Hydrogen at the focus of a hard spheroid

Let r₁ and r₂ be the distances from z = −3 and z = 3 on the axis. An electron is kept to r₁ + r₂ < 12, with ψ = 0 on the boundary and H = −½∇² − 1/r₂, in atomic units. Enclose E, the lowest level with L_z = 2, in the 3D continuum.

Bounds are rounded outwards (lower ones down, upper ones up), as are the least and greatest ratios before they are added. Gaps come from the printed numbers.

Removing the wall gives E ≥ −1/18. The ball of radius 3 about the nucleus fits inside, so a local-energy bound in it gives E ≤ 1.293. The ball of radius 9 contains the cavity, so a local-energy bound in it gives E ≥ 0.01400.

With ξ, η = (r₁ ± r₂)/6 and ψ = (x + iy)² f(ξ)g(η), 2r₁r₂(H − ε)ψ/ψ = α(ξ) + β(η), where
  αf = (1 − ξ²)f″ − 6ξf′ − (18εξ² + 6ξ)f,
  βg = (η² − 1)g″ + 6ηg′ + (18εη² − 6η)g.
For positive f and g that vanish at the wall, min α + min β ≥ 0 proves E ≥ ε, and max α + max β ≤ 0 proves E ≤ ε, since (H − ε)ψ/ψ then has one sign (Barta). Put ξ = 1 + t in f and η = 1 − 2t in g, with derivatives in t from now on. When a quotient's numerator and denominator are expanded in t^j(1 − t)^(n − j), it is a weighted mean of the ratios of their coefficients.

At ε = 0.32:
  αf = −(2t + t²)f″ − (6 + 6t)f′ − (11.76 + 17.52t + 5.76t²)f, and a finite α needs f″(1) = −4f′(1),
  f = (1 − t)(34 − 35t + 7t² + 3t³ − t⁴) = 34 − 69t + 42t² − 4t³ − 4t⁴ + t⁵,
  α = (14.16 − 28.08t + 23.04t² + 19.68t³ − 31.12t⁴ + 0.24t⁵ + 5.76t⁶)/(34 − 35t + 7t² + 3t³ − t⁴),
  with ratios 14.16/34 ≈ 0.416, 56.88/169 ≈ 0.337, 95.04/342 ≈ 0.278, 114.24/361 ≈ 0.316, 97.76/210 ≈ 0.466, 33.76/64 ≈ 0.528, 3.68/8 ≈ 0.460.
  βg = −(t − t²)g″ − (3 − 6t)g′ − (0.24 + 11.04t − 23.04t²)g,
  g = 5 − t − 7t² + 3t³ + 2t⁴ − t⁵,
  β = (1.8 − 4.96t − 15.08t² + 77.52t³ − 87.88t⁴ − 2.72t⁵ + 57.12t⁶ − 23.04t⁷)/(5 − t − 7t² + 3t³ + 2t⁴ − t⁵),
  with ratios 1.8/5 ≈ 0.360, 7.64/34 ≈ 0.225, −7.04/92 ≈ −0.077, −9.28/128 ≈ −0.073, 35.2/99 ≈ 0.356, 11.36/43 ≈ 0.264, 5.56/10 ≈ 0.556, 2.76/1 ≈ 2.760.
Since 0.27 − 0.08 > 0, E ≥ 0.32.

At ε = 0.37:
  αf = −(2t + t²)f″ − (6 + 6t)f′ − (12.66 + 19.32t + 6.66t²)f,
  f = (1 − t)(16 − 14t − t² + 4t³ − t⁴) = 16 − 30t + 13t² + 5t³ − 5t⁴ + t⁵,
  α = (−22.56 + 20.12t − 3.42t² + 1.92t³ − 7.96t⁴ − 7.32t⁵ + 6.66t⁶)/(16 − 14t − t² + 4t³ − t⁴),
  with ratios −22.56/16 ≈ −1.410, −115.24/82 ≈ −1.405, −241.22/169 ≈ −1.427, −261.76/180 ≈ −1.454, −159.92/105 ≈ −1.523, −65.92/32 ≈ −2.060, −12.56/4 ≈ −3.140.
  βg = −(t − t²)g″ − (3 − 6t)g′ + (0.66 − 14.64t + 26.64t²)g,
  g = 5 + t − 11t² + 7t³ − t⁴,
  β = (0.3 + 21.46t − 147.7t² + 384.3t³ − 432.18t⁴ + 201.12t⁵ − 26.64t⁶)/(5 + t − 11t² + 7t³ − t⁴),
  with ratios 0.3/5 ≈ 0.060, 23.26/31 ≈ 0.750, −35.9/69 ≈ −0.520, 14.1/73 ≈ 0.193, 53.62/39 ≈ 1.375, 7.96/10 ≈ 0.796, 0.66/1 ≈ 0.660.
Since −1.40 + 1.38 < 0, E ≤ 0.37.

Polynomials fitted to flatten α and β do better, and are checked exactly. Numerical solutions guide the fits and each ε. The ranges are taken at ε ≈ E, and gaps are relative to the rise 0.390 above the free level.
degree | range of α | range of β | lower | upper | relative gap | seconds
2 | 24 | 3.0 | 0.10 | 1.04 | 2.4 | 0.2
3 | 0.59 | 0.35 | 0.325 | 0.384 | 0.15 | 0.3
4 | 0.53 | 0.17 | 0.325 | 0.348 | 0.059 | 0.2
6 | 0.0039 | 0.0040 | 0.33465 | 0.33489 | 6.2e-4 | 0.1
8 | 1.5e-5 | 5.8e-5 | 0.3347662 | 0.3347685 | 5.9e-6 | 0.1
11 | 3.2e-9 | 9.3e-8 | 0.3347673523 | 0.3347673552 | 7.4e-9 | 0.2
α and β approach the separation constants −0.1934 and 0.1934 (uncertified).

Scaling the wall and both foci together:
focus's z | lower | upper
2.1 | 0.850323 | 0.850324
2.7 | 0.447610 | 0.447611
3 | 0.334767 | 0.334768
4.2 | 0.111232 | 0.111233